A quantum dot of 16 unit cubes in two layers

Layer 1:
A B · ·
C D E F
G H · ·

Layer 2:
· I · ·
J K L M
N O P ·

Layers are stacked along z, with x to the right and y up the page. Bound the lowest eigenvalue λ of the continuum −∇² in the union of A to P, with ψ = 0 on its surface. Is the seven-point finite-difference eigenvalue a bound here?

Bounds are rounded outwards (lower ones down, upper ones up). Gaps come from the printed bounds.

Enlarging the dot lowers λ, so the enclosing 4×3×2 box gives λ ≥ π²(1/16 + 1/9 + 1/4) ≥ 4.180. The ball of the same volume 16, with a radius just under 1.5632, lies lower too (Faber–Krahn), so λ ≥ π²/1.5632² ≥ 4.038. Along a wall-to-wall chord of length ℓ, the kinetic energy is at least π²/ℓ² per unit probability. Summed over the axis-parallel chords through a point, 1/ℓ² is 1/16 + 1/9 + 1/4 = 61/144 in C, D and K; 1/9 + 1/9 + 1/4 = 17/36 in O; 1/16 + 1/4 + 1/4 = 9/16 in J and L; 1/9 + 1/4 + 1/4 = 11/18 in B, G, H and N; 1/16 + 1/4 + 1 = 21/16 in E, F and M; 1/9 + 1/4 + 1 = 49/36 in A, I and P. So λ ≥ 61π²/144 ≥ 4.180.

A plane section, which costs at least its own lowest level (certified separately), can replace two of the chords. Each cube then pays for its section and for the chord normal to it.

normal | sections and their lower bounds | a cheapest cube | λ ≥
x | BDHIKO 3.56; ACGJN 4.69; ELP 9.58; FM 12.33 | D: 3.56 + π²/16 | 4.17
y | CDEFJKLM 3.08; GHNOP 4.69; ABI 9.58 | C: 3.08 + π²/9 | 4.17
z | IJKLMNOP 3.20; ABCDEFGH 3.26 | I: 3.20 + π²/4 | 5.66

The inscribed 2×2×2 box CDGHJKNO gives λ ≤ 3π²/4 ≤ 7.403. A better trial state mixes the normalized ground states of four boxes, each extended by zero: u₁ on CDGHJKNO (2×2×2, level 7.403), u₂ on CDEFJKLM (4×1×2, level 12.96), u₃ on BDHIKO (1×3×2, level 13.44) and u₄ on JKLNOP (3×2×1, level 13.44). Where they overlap, (∫uᵢuⱼ, ∫∇uᵢ·∇uⱼ) is (0.360, 2.00) for u₁u₂; (0.486, 2.94) for u₁u₃ and u₁u₄; (0.415, 1.74) for u₂u₃; (0.321, 1.79) for u₂u₄; (0.348, 1.63) for u₃u₄. These are rounded to the safe side, and ψ = 20u₁ + 3u₂ + 3u₃ + 2u₄ has ∫ψ² ≥ 577.898 and ∫|∇ψ|² ≤ 4152.92, so λ ≤ 7.187.

Hersch's method gives each shared face its own number p, and adds p∫ψ² over that face to the energy on one side and −p∫ψ² on the other, which changes nothing in total. Each cube then separates into intervals with these Robin coefficients at their ends (∞ at walls), and λ is at least the lowest cube's level. The table gives each interval's two coefficients and its ground state, with rounded constants and coordinates measured within the cube, and adds up the exact levels, each rounded down.

cube | x ends: ground state | y | z | level ≥
A | (∞, −1.3): sinh(0.978x) | (−1.8, ∞): sinh(1.68(1−y)) | (∞, ∞): sin(πz) | −0.96 − 2.82 + 9.86 = 6.08
B | (1.3, ∞): sin(2.12(1−x)) | (−1.6, ∞): sinh(1.43(1−y)) | (∞, 0.7): sin(1.92z) | 4.49 − 2.04 + 3.68 = 6.13
C | (∞, −0.4): sin(1.26x) | (0.2, 1.8): sin(1.17(1−y) + 0.57) | (∞, 0.3): sin(1.74z) | 1.59 + 1.35 + 3.03 = 5.97
D | (0.4, 2.1): sin(1.31(1−x) + 0.56) | (0.7, 1.6): cos(1.35y − 0.48) | (∞, 0): sin(πz/2) | 1.71 + 1.81 + 2.46 = 5.98
E | (−2.1, 2.1): exp(−2.1x) | (∞, ∞): sin(πy) | (∞, −0.8): sin(0.759z) | −4.41 + 9.86 + 0.57 = 6.02
F | (−2.1, ∞): sinh(2.03(1−x)) | (∞, ∞): sin(πy) | (∞, −0.9): sin(0.542z) | −4.12 + 9.86 + 0.29 = 6.03
G | (∞, −0.5): sin(1.17x) | (∞, −0.2): sin(1.43y) | (∞, 0.1): sin(1.63z) | 1.35 + 2.05 + 2.66 = 6.06
H | (0.5, ∞): sin(1.84(1−x)) | (∞, −0.7): sin(0.921y) | (∞, −0.3): sin(1.35z) | 3.37 + 0.84 + 1.82 = 6.03
I | (∞, ∞): sin(πx) | (−2.2, ∞): sinh(2.14(1−y)) | (−0.7, ∞): sin(0.921(1−z)) | 9.86 − 4.58 + 0.84 = 6.12
J | (∞, −0.6): sin(1.05x) | (0.3, ∞): sin(1.74(1−y)) | (−0.3, ∞): sin(1.35(1−z)) | 1.10 + 3.03 + 1.82 = 5.95
K | (0.6, 1.6): cos(1.31x − 0.43) | (0.4, 2.2): sin(1.32(1−y) + 0.54) | (0, ∞): cos(πz/2) | 1.72 + 1.75 + 2.46 = 5.93
L | (−1.6, 2.8): sinh(1.56(1−x) + 0.63) | (1.4, ∞): sin(2.15(1−y)) | (0.8, ∞): sin(1.96(1−z)) | −2.44 + 4.61 + 3.83 = 6.00
M | (−2.8, ∞): sinh(2.78(1−x)) | (∞, ∞): sin(πy) | (0.9, ∞): sin(1.99(1−z)) | −7.72 + 9.86 + 3.97 = 6.11
N | (∞, −0.2): sin(1.43x) | (∞, −0.3): sin(1.35y) | (−0.1, ∞): sin(1.50(1−z)) | 2.05 + 1.82 + 2.26 = 6.13
O | (0.2, 1.7): cos(1.15x − 0.17) | (∞, −0.4): sin(1.26y) | (0.3, ∞): sin(1.74(1−z)) | 1.31 + 1.59 + 3.03 = 5.93
P | (−1.7, ∞): sinh(1.55(1−x)) | (∞, −1.4): sinh(1.14y) | (∞, ∞): sin(πz) | −2.42 − 1.31 + 9.86 = 6.13

Hence λ ≥ 5.93, set by K and O, which beats the planes' 5.66. Subdividing tightens this. Each row below uses the optimal p on its grid for the lower bound, and Rayleigh–Ritz with piecewise triquadratic functions for the upper one. Graded parts grow as 1:3:5 from both ends.

parts per side | numbers p | functions | lower | upper | gap/upper | time
1 | 25 | 53 | 6.00 | 6.53 | 8.1% | 10 ms
2 equal | 292 | 691 | 6.11 | 6.43 | 5.0% | 50 ms
4 equal | 2704 | 6791 | 6.23 | 6.40 | 2.7% | 0.6 s
4 graded | 2704 | 6791 | 6.27 | 6.38 | 1.7% | 0.9 s
6 graded | 9540 | 24443 | 6.321 | 6.373 | 0.82% | 9.2 s

On a box, the seven-point Laplacian always underestimates λ. On this region it gives, in floating point:

spacing | inner points | eigenvalue | verdict
1/2 | 53 | 6.517 | too high
1/3 | 251 | 6.521 | too high
1/4 | 691 | 6.496 | too high
1/6 | 2681 | 6.457 | too high
1/8 | 6791 | 6.434 | too high

So it is not a lower bound here.